Two-sided Dirac bounds for a quark with scalar confinement

In the continuum in three dimensions (ħ = c = 1, unit mass), the radial Dirac equations are G′ + κG/r = (1 + S + E − V)F and F′ − κF/r = (1 + S − E + V)G, with V = −0.7/r and S = 2r^(3/2). The less singular solution is taken at r = 0. Bound the lowest level above −1 for κ = −1, κ = −2 and κ = 1. Errors are relative to E.

Bounds are rounded outwards (lower ones down, upper ones up). Errors come from the printed numbers.

Eliminating F shows that Q = ∫[(G′ + κG/r)²/(1 + S + E − V) + (1 + S − E + V)G²] dr vanishes on an eigenfunction. Its denominator is positive for E > −1, as V ≤ S. Completing the square with any guess y(r) for −F/G gives Q ≥ ∫(1 + y²)(L − E)G² dr, where L = V + ((1 + S)(1 − y²) + y′ − 2κy/r)/(1 + y²). So E ≥ inf L. Since Q falls as E rises, any G with Q < 0 at a trial energy puts a level below it (Talman's minimax). Averages are taken in G². From a simple start, and with coefficients from convex optimization, each step adds the term that does best and can be rounded and proved in interval arithmetic, with near ties going to the shorter formula. A few of the others, picked by rank, are compared with it, using unrounded and uncertified optima. The tables give L at a few radii, the lower bound's error, and the time to round and prove it. Errors are measured from the middle of a validated node count's interval.

Take κ = −1.
1. With y = 0.6, L = V + (0.64(1 + S) + 1.2/r)/1.36 ≥ 1.15, tightest at r ≈ 0.44.
2. Adding r/(4 + r²) removes 99% of the error. That gain would be 91% as large with r/√(1 + r²) and 37% with r/(0.2 + r). With y = 0.4084 + 1.403r/(4 + r²), y′ + 2y/r = 0.8168/r + 1.403(12 + r²)/(4 + r²)² and L ≥ 1.4067, tightest at r ≈ 0.29 and 0.71.
A node count gives 1.40996 < E < 1.40997.
step | L(0.07) | L(0.25) | L(0.49) | L(0.81) | L(1) | error | time
1 | 3.09 | 1.32 | 1.17 | 1.38 | 1.59 | 18% | 10 ms
2 | 1.4208 | 1.4070 | 1.4076 | 1.4077 | 1.4171 | 0.23% | 70 ms
G = r e^(−3r) has ⟨V + S⟩ ≈ −1.30856 and ⟨3²/(2.453 + S − V)⟩ ≈ 1.76086, whose sum is below 0.453, so E ≤ 1.453 (3.1%). The Schrödinger equation gives about 2.853, rest mass included, which these bounds exclude even without the node count.

Take κ = −2.
1. With y = 0.5, L = V + (0.75(1 + S) + 2/r)/1.25 ≥ 2.57, tightest at r ≈ 0.76.
2. Adding r/√(4 + r²) removes 95% of the error. That gain would be 96% as large with r/(4 + r²). With y = 0.213 + 0.711r/√(4 + r²), y′ + 4y/r = 0.852/r + 2.844(5 + r²)/(4 + r²)^(3/2) and L ≥ 2.825, tightest at r ≈ 0.64 and 2.0.
3. Adding r/(1 + r²) removes 97% of the error. That gain would be 96% as large with r/√(1 + r²). With y = 0.1822 + 0.713r/√(4 + r²) + 0.0587r/(1 + r²), y′ + 4y/r = 0.7288/r + 2.852(5 + r²)/(4 + r²)^(3/2) + 0.0587(5 + 3r²)/(1 + r²)² and L ≥ 2.83749, tightest at r ≈ 0.46 and 0.99.
A node count gives 2.837863 < E < 2.837864.
step | L(0.3) | L(0.51) | L(0.78) | L(1) | L(1.1) | error | time
1 | 3.80 | 2.80 | 2.58 | 2.70 | 2.80 | 9.4% | 20 ms
2 | 2.918 | 2.832 | 2.829 | 2.836 | 2.837 | 0.45% | 0.1 s
3 | 2.83877 | 2.83754 | 2.83760 | 2.83750 | 2.83758 | 0.013% | 0.2 s
G = r² e^(−3.2r) has ⟨V + S⟩ ≈ 0.3617 and ⟨3.2²/(3.95 + S − V)⟩ ≈ 1.5780, whose sum is below 1.95, so E ≤ 2.95 (4.0%). G = r² e^(−8.07√(r² + 4)) has ⟨V + S⟩ ≈ 0.440828 and ⟨(8.07r/√(4 + r²))²/(3.8453 + S − V)⟩ ≈ 1.404385, whose sum is below 1.8453, so E ≤ 2.8453 (0.26%).

Take κ = 1.
1. With y = −0.6, L = V + (0.64(1 + S) + 1.2/r)/1.36 ≥ 1.15, tightest at r ≈ 0.44.
2. Adding e^(−2r) removes 95% of the error. That gain would be 90% as large with r/√(1 + r²). With y = 0.42 − 2.34e^(−2r), y′ − 2y/r = −0.84/r + 4.68(1 + r)e^(−2r)/r and L ≥ 2.615, tightest at r ≈ 0.26 and 0.82.
3. Adding r e^(−5r) removes 79% of the error. That gain would be 68% as large with r/(0.5 + r). With y = 0.481 − 2.88e^(−2r) + 2.97r e^(−5r), y′ − 2y/r = −0.962/r + 5.76(1 + r)e^(−2r)/r − 2.97(1 + 5r)e^(−5r) and L ≥ 2.678, tightest at r ≈ 0.41 and 0.81.
A node count gives 2.6952 < E < 2.6953.
step | L(0.08) | L(0.28) | L(0.57) | L(0.93) | L(1) | error | time
1 | 2.77 | 1.26 | 1.20 | 1.51 | 1.59 | 57% | 10 ms
2 | 3.268 | 2.623 | 2.662 | 2.631 | 2.659 | 3.0% | 0.1 s
3 | 2.684 | 2.684 | 2.682 | 2.685 | 2.698 | 0.64% | 0.2 s
G = r² e^(−3.7r) has ⟨V + S⟩ ≈ −0.10323 and ⟨(3/r − 3.7)²/(3.759 + S − V)⟩ ≈ 1.86141, whose sum is below 1.759, so E ≤ 2.759 (2.4%).

Without the node counts, the best bounds above put E(−2) − E(−1) between 1.384 and 1.439, and E(1) − E(−2) between −0.168 and −0.078, which fixes the sign of this spin–orbit splitting.